Bounds on the lowest ²Σu⁺ and ⁴Σu⁺ levels of three electrons on six charges 5/4 (line, R = 1.5 bohr)

Three electrons move in the continuum around fixed point charges: X(1), X(2), X(3), X(4), X(5) and X(6) lie on a line in that order, with spacing R, where R = 1.5. In atomic units Ĥ = h₁ + h₂ + h₃ + 1/r₁₂ + 1/r₁₃ + 1/r₂₃, with h = −∇²/2 − (5/4)/r_X(1) − (5/4)/r_X(2) − (5/4)/r_X(3) − (5/4)/r_X(4) − (5/4)/r_X(5) − (5/4)/r_X(6). Energies omit the Coulomb energy among the centres, 5·(25/16)/1.5 + 4·(25/16)/3 + 3·(25/16)/4.5 + 2·(25/16)/6 + (25/16)/7.5 = 9.0625. The point group is D∞h, of whose rotations about the z axis only multiples of 45° are used to sort the states. In each of the sectors ²Σu⁺ (transforming like z) and ⁴Σu⁺, the levels are E₀ ≤ E₁ ≤ …, with each multiplet counted once. Enclose E₀.

Bounds are rounded outwards (lower ones and ρ down, upper ones up). Percentage gaps come from the printed numbers.

The simplest bound unites the centres. With the hydrogen-like g_A = −∇²/2 − 7.5/r_A, h = (1/6)g_X(1) + (1/6)g_X(2) + (1/6)g_X(3) + (1/6)g_X(4) + (1/6)g_X(5) + (1/6)g_X(6), so dropping the repulsion and filling each g's shells gives at least −63.28125 for doublets (1s² 2s) and −42.1875 for quartets (1s 2s 2p). The states of h below −1.29 are counted by the eigenvalues above 1 of its Birman–Schwinger kernel. Expanding that in 2310 Sturmians, with a bound on the rest, shows that eigenvalue number 24 is at most 0.981, so there are only 23: 5×σg + 4×σu + 3×πu + 2×πg + δg + δu. Gaussian orbitals |i⟩ approximate those, and 3×σg + 2×σu + πg + πu more allow for correlation. Bounds on their residuals prove h ≥ Σ eᵢ|i⟩⟨i| − 1.29(1 − P), where P projects on all 32. These are the main ones used below, with their radius about the centre of charge, their mean inverse distance from each kind of centre (which shows where they sit) and their e:

orbital | √⟨r²⟩ | ⟨1/r_X(1)⟩ | ⟨1/r_X(2)⟩ | ⟨1/r_X(3)⟩ | e
1σg | 1.49 | 0.30 | 0.57 | 1.01 | −3.709
1σu | 2.25 | 0.39 | 0.77 | 0.66 | −3.399
2σg | 2.69 | 0.51 | 0.70 | 0.56 | −3.051
2σu | 2.94 | 0.59 | 0.50 | 0.64 | −2.668
1πu | 2.1 | 0.27 | 0.41 | 0.57 | −2.276
3σg | 3.5 | 0.66 | 0.53 | 0.42 | −2.225
1πg | 2.8 | 0.31 | 0.44 | 0.43 | −1.992
4σg | 2.7 | 0.25 | 0.35 | 0.48 | −1.885
1δg | 3.0 | 0.24 | 0.32 | 0.39 | −1.583

Without repulsion a configuration has its bare energy, the sum of its e. Bazley's projection restores part of the repulsion: by Cauchy–Schwarz, 1/r₁₂ is at least the operator that is (Q r₁₂ Q)⁻¹ on a set Q of orbital pairs and 0 elsewhere. One use of it is to split Ĥ into pairs, as half the sum of hᵢ + hⱼ + 2/rᵢⱼ. Each term is then above −6.444 (³Σu⁺) as a triplet and −6.469 (¹Σg⁺) as a singlet. That gives (3/4)(−6.444 − 6.469) ≥ −9.685 for doublets, which have on average 3/2 pairs of each kind, and (3/2)(−6.444) ≥ −9.666 for quartets, whose three pairs are all triplets. With the three projected repulsions kept together, a state with an electron outside P is only known to lie above the other two electrons' bound plus that electron's −1.29. That is a ceiling on the bounds, at −6.851 − 1.29 = −8.141 for doublets and −6.754 − 1.29 = −8.044 for quartets. With all pairs in Q, the sectors with the lowest bounds are:

sector | lowest configuration | bare | configurations | E₀ ≥
²Σu⁺ | (1σg)² 1σu | −3.709 − 3.709 − 3.399 = −10.817 | 873 | −9.409
²Σg⁺ | 1σg (1σu)² | −3.709 − 3.399 − 3.399 = −10.507 | 877 | −9.246
²Πu | (1σg)² 1πu | −3.709 − 3.709 − 2.276 = −9.694 | 1084 | −8.315
²Πg | (1σg)² 1πg | −3.709 − 3.709 − 1.992 = −9.410 | 1079 | −8.211
²Δg | (1σg)² 1δg | −3.709 − 3.709 − 1.583 = −9.001 | 643 | ceiling
⁴Σu⁺ | 1σg 1σu 2σg | −3.709 − 3.399 − 3.051 = −10.159 | 367 | −9.109
⁴Σg⁺ | 1σg 1σu 2σu | −3.709 − 3.399 − 2.668 = −9.776 | 347 | −8.697
⁴Πg | 1σg 1σu 1πu | −3.709 − 3.399 − 2.276 = −9.384 | 508 | −8.252
⁴Πu | 1σg 1σu 1πg | −3.709 − 3.399 − 1.992 = −9.100 | 500 | −8.059
⁴Δu | 1σg 1σu 1δg | −3.709 − 3.399 − 1.583 = −8.691 | 291 | ceiling

The next bare energies in ²Σu⁺ are 1σg 1σu 2σg at −10.159, (1σg)² 2σu at −10.086 and 1σu (2σg)² at −9.501. The next bare energies in ⁴Σu⁺ are 1σg 2σg 2σu at −9.428, 1σg 1σu 3σg at −9.333 and 1σg 1σu 4σg at −8.993. With Q limited to pairs of the lowest orbitals (60 s in all), the ceiling and the first two levels' bounds are:

orbitals | ²Σu⁺ ceiling | E₀ ≥ | E₁ ≥ | ⁴Σu⁺ ceiling | E₀ ≥ | E₁ ≥
2 | −8.169 | −9.831 | −9.608 | −8.069 | −9.831 | −9.430
3 | −8.160 | −9.539 | −9.464 | −8.055 | −9.180 | −9.084
4 | −8.158 | −9.452 | −8.985 | −8.049 | −9.139 | −8.985
7 | −8.154 | −9.443 | −8.901 | −8.048 | −9.127 | −8.644
11 | −8.148 | −9.431 | −8.882 | −8.046 | −9.119 | −8.394
23 | −8.146 | −9.424 | −8.874 | −8.046 | −9.116 | −8.390
26 | −8.142 | −9.416 | −8.866 | −8.045 | −9.111 | −8.380
32 | −8.141 | −9.409 | −8.858 | −8.044 | −9.109 | −8.375

For a normalized ψ of K symmetrized correlated Gaussians, λ = ⟨Ĥ⟩ is an upper bound and r = (Ĥ − λ)ψ is the residual. If λ < ρ ≤ E₁, then (Ĥ − E₀)(Ĥ − ρ) ≥ 0, which gives Temple's E₀ ≥ λ − ‖r‖²/(ρ − λ). Even with half its kinetic energy, h is certified to stay above −5.4. So with T the electrons' kinetic energy and any s > 0, Ĥ + c ≥ (T + s)/2 for c = 16.2 + s/2. Dividing the product by Ĥ + c discounts the residual's short wavelengths, and gives the weighted bound E₀ ≥ λ − μ(ρ + c)/(ρ − λ) for a certified μ ≥ 2⟨r|(T + s)⁻¹|r⟩. Both norms are rounded up far enough to cover the rounding of λ.

²Σu⁺ has ρ = −8.858, s = 2 and c = 17.2:

K | λ | ‖r‖² | μ | Temple's bound | weighted bound | seconds
2 | −8.909 | 3.31 | 0.493 | −73.9 | −89.549 | 0.2
4 | −9.122 | 3.15 | 0.316 | −21.1 | −19.108 | 0.4
8 | −9.236 | 2.95 | 0.206 | −17.05 | −13.783 | 1.1
16 | −9.303 | 2.34 | 0.114 | −14.57 | −11.441 | 2.7
32 | −9.342 | 1.69 | 0.0534 | −12.84 | −10.263 | 9.8
64 | −9.362 | 1.17 | 0.0225 | −11.69 | −9.735 | 38
128 | −9.369 | 0.725 | 0.00720 | −10.79 | −9.487 | 130

In the last row ρ − λ = 0.511, so the weighted bound subtracts 0.00720·8.342/0.511 ≤ 0.118.

⁴Σu⁺ has ρ = −8.375, s = 2 and c = 17.2:

K | λ | ‖r‖² | μ | Temple's bound | weighted bound | seconds
2 | −8.794 | 3.34 | 0.371 | −16.77 | −16.609 | 0.2
4 | −8.941 | 3.13 | 0.220 | −14.48 | −12.372 | 0.4
8 | −9.008 | 2.18 | 0.114 | −12.46 | −10.598 | 0.9
16 | −9.059 | 1.96 | 0.0610 | −11.93 | −9.847 | 2.3
32 | −9.081 | 1.19 | 0.0240 | −10.77 | −9.381 | 7.3
64 | −9.0900 | 0.822 | 0.00776 | −10.24 | −9.1858 | 28
128 | −9.0927 | 0.462 | 0.00217 | −9.737 | −9.1194 | 100

In the last row ρ − λ = 0.7177, so the weighted bound subtracts 0.00217·8.825/0.7177 ≤ 0.0267.

Here are the lower bounds together. In brackets is each one's gap to the best upper bound, relative to the ionization energy (the ion's ground energy, from a separate trial function, less this level's upper bound: −6.836 + 9.369 = 2.533 for ²Σu⁺) and the mean electron repulsion (0.998 for ⁴Σu⁺).

method | ²Σu⁺ | ⁴Σu⁺
united centres | −63.282 (2128%) | −42.188 (3316%)
bare | −10.817 (57%) | −10.159 (107%)
pairs | −9.685 (12%) | −9.666 (57%)
Bazley, 32 orbitals | −9.409 (1.6%) | −9.109 (1.6%)
Temple | −10.79 (56%) | −9.737 (65%)
weighted | −9.487 (4.7%) | −9.1194 (2.7%)
E₀ ∈ | [−9.409, −9.369] | [−9.109, −9.0927]

⁴Σu⁺ − ²Σu⁺ is in [0.260, 0.3163], and the first row whose bound on ⁴Σu⁺ proves that order is "Bazley, 32 orbitals". Adding 9.0625 for the centres puts ²Σu⁺ above −0.347, at least 1.996 above separated centres with one 1s electron on a charge 5/4, one 1s electron on another charge 5/4 and one 1s electron on another charge 5/4 (−25/32 − 25/32 − 25/32 = −2.34375). Adding 9.0625 for the centres puts ⁴Σu⁺ above −0.047, at least 2.296 above separated centres with one 1s electron on a charge 5/4, one 1s electron on another charge 5/4 and one 1s electron on another charge 5/4. The lowest doublet is ²Σu⁺, as the same methods give ²Σg⁺ ≥ −9.246, ²Πu ≥ −8.315, ²Πg ≥ −8.211 and at least −8.141 in every other sector. The lowest quartet is ⁴Σu⁺, as the same methods give ⁴Σg⁺ ≥ −8.697, ⁴Πg ≥ −8.252, ⁴Πu ≥ −8.059 and at least −8.044 in every other sector. The last trial functions have these means, which are not bounds (Σ runs over the electrons or their pairs, and equivalent centres are averaged):

state | kinetic energy | r₁₂ | Σ1/rᵢⱼ | Σ1/r_X(1) | Σ1/r_X(2) | Σ1/r_X(3)
²Σu⁺ | 2.836 | 3.20 | 1.235 | 1.169 | 1.997 | 2.211
⁴Σu⁺ | 3.285 | 3.66 | 0.998 | 1.328 | 1.974 | 2.048